Testing the largest local energy for a sech-type well in three-dimensional hyperbolic space

(a) A particle in three-dimensional hyperbolic space of curvature −1 has H = −∇² + V with V = −sech²r − 60 sech⁶r (ħ²/2m = 1), where r is the distance from a fixed point. E₀ is its lowest energy. The ground state has no node, so work among radial states. Here ∇²ψ = ψ″ + 2ψ′ coth r, with weight sinh²r. Put y = sech²r ∈ (0, 1], so that y′ = −2y tanh r, tanh²r = 1 − y and V = −y − 60y³. Let φ > 0 have −φ′/φ = W, where W = (4 + y) tanh r. Prove or refute the claim E₀ ≤ sup Hφ/φ.
(b) As in (a), with V = −2 sech²r − 60 sech⁶r (which becomes −2y − 60y³).
(c) As in (a), with V = −16 sech²r − 60 sech⁶r (which becomes −16y − 60y³).

Bounds are rounded outwards (lower ones down, upper ones up). Gaps and percentages come from the rounded numbers as printed.

(a) The local energy is U = Hφ/φ = V + div W − W², where div W = W′ + 2W coth r. Here
  div W = 8 + 4y + 3y² and W² = 16 − 8y − 7y² − y³
  U = −8 + 11y + 10y² − 59y³
  −16/3 − U = 8/3 − 11y − 10y² + 59y³ = (y − 1/3)²(95/6 + 59y) + (27/2)(y − 7/27)² ≥ 0
so sup U ≤ −16/3 < −5.333. As W → 4 as r → ∞, φ is normalizable and its energy is an average of U, and the claim is true.

The other half of Barta's inequality, E₀ ≥ inf U, holds for any other W too, and needs no decay. With W = (a + by) tanh r, U = 2a − a² + (a² − 2ab + a − 1)y + (2ab − b² + 3b)y² + (b² − 60)y³, and inf U is largest near a = 5.08 and b = 6.57. For W = (51/10 + 131y/20) tanh r,
  div W = 51/5 + 51y/10 + 393y²/20 and W² = 2601/100 + 204y/5 − 9563y²/400 − 17161y³/400
  U = −1581/100 − 367y/10 + 17423y²/400 − 6839y³/400
  U + 521/20 = (1 − y)[(6839/400)(y − 756/977)² + 13/4885] ≥ 0
so E₀ ≥ −521/20 = −26.05.

Upper bound. The state ψ = (sech r)^a has ⟨yⁿ⁺¹⟩/⟨yⁿ⟩ = 2(a + n − 1)/(2a + 2n + 1), and kinetic energy 3a²/(2a + 1). So ⟨H⟩ = 3a²/(2a + 1) − 2(a − 1)/(2a + 1) − 480a(a + 1)(a − 1)/((2a + 1)(2a + 3)(2a + 5)), which has a minimum near a = 10.4, and a = 10 gives E₀ ≤ 100/7 − 6/7 − 6336/161 = −4174/161 < −25.925.

So −26.050 ≤ E₀ ≤ −25.925, a gap of 0.46% of the binding energy (27.0 below the continuum at 1). Numerically (uncertified) E₀ ≈ −26.0106. On the same scale the lower bound misses it by 0.15%, and the upper bounds −5.333 and −25.925 by 77% and 0.32%.

(b) Here
  div W = 8 + 4y + 3y² and W² = 16 − 8y − 7y² − y³
  U = −8 + 10y + 10y² − 59y³
  −28/5 − U = 12/5 − 10y − 10y² + 59y³ = (y − 3/10)²(127/5 + 59y) + (57/500 − 7y/100) ≥ 0
so sup U ≤ −28/5 = −5.6. As W → 4 as r → ∞, φ is normalizable and its energy is an average of U, and the claim is true.

With W = (a + by) tanh r, U = 2a − a² + (a² − 2ab + a − 2)y + (2ab − b² + 3b)y² + (b² − 60)y³, and inf U is largest near a = 5.15 and b = 6.54. For W = (41/8 + 263y/40) tanh r,
  div W = 41/4 + 41y/8 + 789y²/40 and W² = 1681/64 + 13161y/320 − 38661y²/1600 − 69169y³/1600
  U = −1025/64 − 12161y/320 + 70221y²/1600 − 26831y³/1600
  U + 673/25 = (y − 4/5)²(136207/8000 − 26831y/1600) + (1/32)(y − 1/2)² + 1/400000 + 77y/40000 ≥ 0
so E₀ ≥ −673/25 = −26.92.

Upper bound. The state ψ = (sech r)^a has ⟨yⁿ⁺¹⟩/⟨yⁿ⟩ = 2(a + n − 1)/(2a + 2n + 1), and kinetic energy 3a²/(2a + 1). So ⟨H⟩ = 3a²/(2a + 1) − 4(a − 1)/(2a + 1) − 480a(a + 1)(a − 1)/((2a + 1)(2a + 3)(2a + 5)), which has a minimum near a = 10.4, and a = 10 gives E₀ ≤ 100/7 − 12/7 − 6336/161 = −616/23 < −26.782.

So −26.920 ≤ E₀ ≤ −26.782, a gap of 0.49% of the binding energy (27.9 below the continuum at 1). Numerically (uncertified) E₀ ≈ −26.8713. On the same scale the lower bound misses it by 0.17%, and the upper bounds −5.600 and −26.782 by 76% and 0.32%.

(c) Here
  div W = 8 + 4y + 3y² and W² = 16 − 8y − 7y² − y³
  U = −8 − 4y + 10y² − 59y³
  −8 − U = 4y − 10y² + 59y³ = 59y(y − 5/59)² + 211y/59 ≥ 0
so sup U ≤ −8. As W → 4 as r → ∞, φ is normalizable and its energy is an average of U, and the claim is true.

With W = (a + by) tanh r, U = 2a − a² + (a² − 2ab + a − 16)y + (2ab − b² + 3b)y² + (b² − 60)y³, and inf U is largest near a = 6.12 and b = 6.20. For W = (153/25 + 31y/5) tanh r,
  div W = 306/25 + 153y/25 + 93y²/5 and W² = 23409/625 + 24021y/625 − 4681y²/125 − 961y³/25
  U = −15759/625 − 30196y/625 + 7006y²/125 − 539y³/25
  U + 976/25 = (1 − y)[(539/25)(y − 4/5)² + 17/625 + y/125] ≥ 0
so E₀ ≥ −976/25 = −39.04.

Upper bound. The state ψ = (sech r)^a has ⟨yⁿ⁺¹⟩/⟨yⁿ⟩ = 2(a + n − 1)/(2a + 2n + 1), and kinetic energy 3a²/(2a + 1). So ⟨H⟩ = 3a²/(2a + 1) − 32(a − 1)/(2a + 1) − 480a(a + 1)(a − 1)/((2a + 1)(2a + 3)(2a + 5)), which has a minimum near a = 11.2, and a = 11 gives E₀ ≤ 363/23 − 320/23 − 2816/69 = −2687/69 < −38.942.

So −39.040 ≤ E₀ ≤ −38.942, a gap of 0.26% of the zero-point energy (37.0). Numerically (uncertified) E₀ ≈ −38.9966. On the same scale the lower bound misses it by 0.12%, and the upper bounds −8.000 and −38.942 by 84% and 0.15%.